Building the Kantorovich potential of four electrons on 10 sites of a honeycomb lattice

A finite lattice model has four electrons, at most one per site. Along two unit vectors at 60°, the sites are A (5,0), B (1,1), C (3,1), D (4,1), E (1,2), F (2,3), G (1,4), H (1,5), J (2,5), K (0,6):

         A
  B   C D
   E
      F
     G
      H J
     K

The Coulomb pair energy 120/r is rounded to w = 120, 69, 60, 45, 40, 35, 33, 30, 28, 26, 22 at squared distances r² = 1, 3, 4, 7, 9, 12, 13, 16, 19, 21, 31. The mean occupations are ρ = A 0.5, B 0.4, C 0.6, D 0.4, E 0.6, F 0.2, G 0.2, H 0.3, J 0.5, K 0.3. A plan is a mixture of configurations (lists of occupied sites) with these means, and V is the least mean repulsion of any plan. No quantum state with these occupations has less.

The pair energies are
   B  C   D   E  F   G   H   J   K
A 33 69 120  35 40  30  26  28  22
B    60  40 120 45  40  30  26  26
C       120  69 69  45  35  33  28
D            45 60  40  33  35  26
E               69  60  40  33  33
F                  120  69  60  45
G                      120  69  69
H                          120 120
J                               69

Given any potential u on the sites, call a configuration's repulsion minus its sum of u its net energy. If c is the lowest of the 210 net energies, averaging gives V ≥ c + Σ u_i ρ_i. Start from the Hartree potential Σ_{j≠i} w_ij ρ_j, rounded: u = A 166, B 187, C 206, D 230, E 189, F 233, G 225, H 217, J 161, K 162. The lowest is BDFH, with c = 277 − 187 − 230 − 233 − 217 = −590, so V ≥ −590 + 772.6 = 182.6.

If every lowest configuration has at most k electrons in a set S, but ρ(S) > k, raising u on S by δ gains δ(ρ(S) − k), until a fuller configuration ties. Each step scans many sets for an S with a large gain. It lists the configurations that are lowest, then one that ties with them soonest and its present net energy. A site written twice counts double, and is raised by 2δ.
1. S = ACEGHJK has ρ = 3 but gets 1 from BDFH. BDGK has 2 there, at 241 − 187 − 230 − 225 − 162 = −563, so δ = 27. Now u = (193, 187, 233, 230, 216, 233, 252, 244, 188, 189), c = −617, V ≥ 236.6.
2. S = BCEFJK has ρ = 2.6 but gets 2 from BDFH, BDGK. BDFK has 3 there, at 242 − 187 − 230 − 233 − 189 = −597, so δ = 20. Now u = (193, 207, 253, 230, 236, 253, 252, 244, 208, 209), c = −657, V ≥ 248.6.
3. S = J has ρ = 0.5 but gets none from BDFH, BDFK, BDGK. BCGJ has 1 there, at 273 − 207 − 253 − 252 − 208 = −647, so δ = 10. Now u = (193, 207, 253, 230, 236, 253, 252, 244, 218, 209), c = −657, V ≥ 253.6.
4. S = ACDFJ has ρ = 2.2 but gets at most 2 from BCGJ, BDFH, BDFK, BDGJ, BDGK. ACGJ has 3 there, at 274 − 193 − 253 − 252 − 218 = −642, so δ = 15. Now u = (208, 207, 268, 245, 236, 268, 252, 244, 233, 209), c = −687, V ≥ 256.6.
5. S = ABCDEHJK has ρ = 3.6 but gets 3 from ACGJ, BCGJ, BDFH, BDFJ, BDFK, BDGJ. ACEH has 4 there, at 274 − 208 − 268 − 236 − 244 = −682, so δ = 5. Now u = (213, 212, 273, 250, 241, 268, 252, 249, 238, 214), c = −702, V ≥ 259.6.
6. S = ABCEFJK has ρ = 3.1 but gets at most 3 from ACEH, ACGJ, BCGJ, BDFH, BDFJ, BDFK, BDGJ, DEJK. CEJK has 4 there, at 265 − 273 − 241 − 238 − 214 = −701, so δ = 1. Now u = (214, 213, 274, 250, 242, 269, 252, 249, 239, 215), c = −705, V ≥ 259.7.
7. S = ABDEG has ρ = 2.1 but gets at most 2 from ACEH, ACGJ, BCGJ, BDFJ, BDFK, CEJK, DEJK. BDGJ has 3 there, at 250 − 213 − 250 − 252 − 239 = −704, so δ = 1. Now u = (215, 214, 274, 251, 243, 269, 253, 249, 239, 215), c = −707, V ≥ 259.8.
8. S = ABCEFJK has ρ = 3.1 but gets at most 3 from ACEH, ACGJ, BCGJ, BDFJ, BDFK, BDGJ, DEJK. CEJK has 4 there, at 265 − 274 − 243 − 239 − 215 = −706, so δ = 1. Now u = (216, 215, 275, 251, 244, 270, 253, 249, 240, 216), c = −710, V ≥ 259.9.
9. S = ABDEG has ρ = 2.1 but gets at most 2 from ACEH, ACGJ, BCGJ, BDFJ, BDFK, CEJK, DEJK. BDGJ has 3 there, at 250 − 215 − 251 − 253 − 240 = −709, so δ = 1. Now u = (217, 216, 275, 252, 245, 270, 254, 249, 240, 216), c = −712, V ≥ 260.
10. S = ABCEFJK has ρ = 3.1 but gets at most 3 from ACEH, ACGJ, BCGJ, BDFJ, BDFK, BDGJ, DEJK. ABFJ has 4 there, at 232 − 217 − 216 − 270 − 240 = −711, so δ = 1. Now u = (218, 217, 276, 252, 246, 271, 254, 249, 241, 217), c = −715, V ≥ 260.1.
11. S = ABDEG has ρ = 2.1 but gets at most 2 from ABFJ, ACEH, ACGJ, BCGJ, BDFJ, BDFK, CEJK, DEJK. BDGJ has 3 there, at 250 − 217 − 252 − 254 − 241 = −714, so δ = 1. Now u = (219, 218, 276, 253, 247, 271, 255, 249, 241, 217), c = −717, V ≥ 260.2.
12. S = AABBCCDDEJK has ρ = 5.2 but gets 5 from ABFJ, ACEH, ACGJ, BCGJ, BDFJ, BDFK, BDGJ, DEJK. ACEJ has 6 there, at 267 − 219 − 276 − 247 − 241 = −716, so δ = 1. Now u = (221, 220, 278, 255, 248, 271, 255, 249, 242, 218), c = −722, V ≥ 260.4.

The lowest configurations can now be mixed into ρ, and such a plan attains the bound:
probability | configuration | repulsion | sum of u
0.3 | ACEH | 69 + 35 + 26 + 69 + 35 + 40 = 274 | 996
0.2 | ACEJ | 69 + 35 + 28 + 69 + 33 + 33 = 267 | 989
0.2 | BDFK | 40 + 45 + 26 + 60 + 26 + 45 = 242 | 964
0.1 | BCGJ | 60 + 40 + 26 + 45 + 33 + 69 = 273 | 995
0.1 | BDGJ | 40 + 40 + 26 + 40 + 35 + 69 = 250 | 972
0.1 | DEJK | 45 + 35 + 26 + 33 + 33 + 69 = 241 | 963
Hence V = 0.3·274 + 0.2·267 + 0.2·242 + 0.1·273 + 0.1·250 + 0.1·241 = 260.4, which is 125.91 below the mean field, Σ_{i<j} w_ij ρ_i ρ_j = 386.31. Relative to that 125.91, the gap was 62% initially, 5.4% after step 3, 0.56% after step 6, 0.32% after step 9 and 0.16% after step 11.

Other starting points would have given:
trial potential | u, rounded | lowest | V ≥ | gap
zero | 0, 0, 0, 0, 0, 0, 0, 0, 0, 0 | ABJK | 204 | 45%
the Fermi–Amaldi potential, 3/4 of Σ_{j≠i} w_ij ρ_j | 125, 140, 155, 173, 142, 175, 169, 163, 120, 121 | BDFH | 205.9 | 43%
the potential of ρ less the one unit of charge nearest the site (its own first) | 111, 115, 158, 158, 141, 168, 145, 133, 111, 98 | BDFH, BDFK | 234.5 | 21%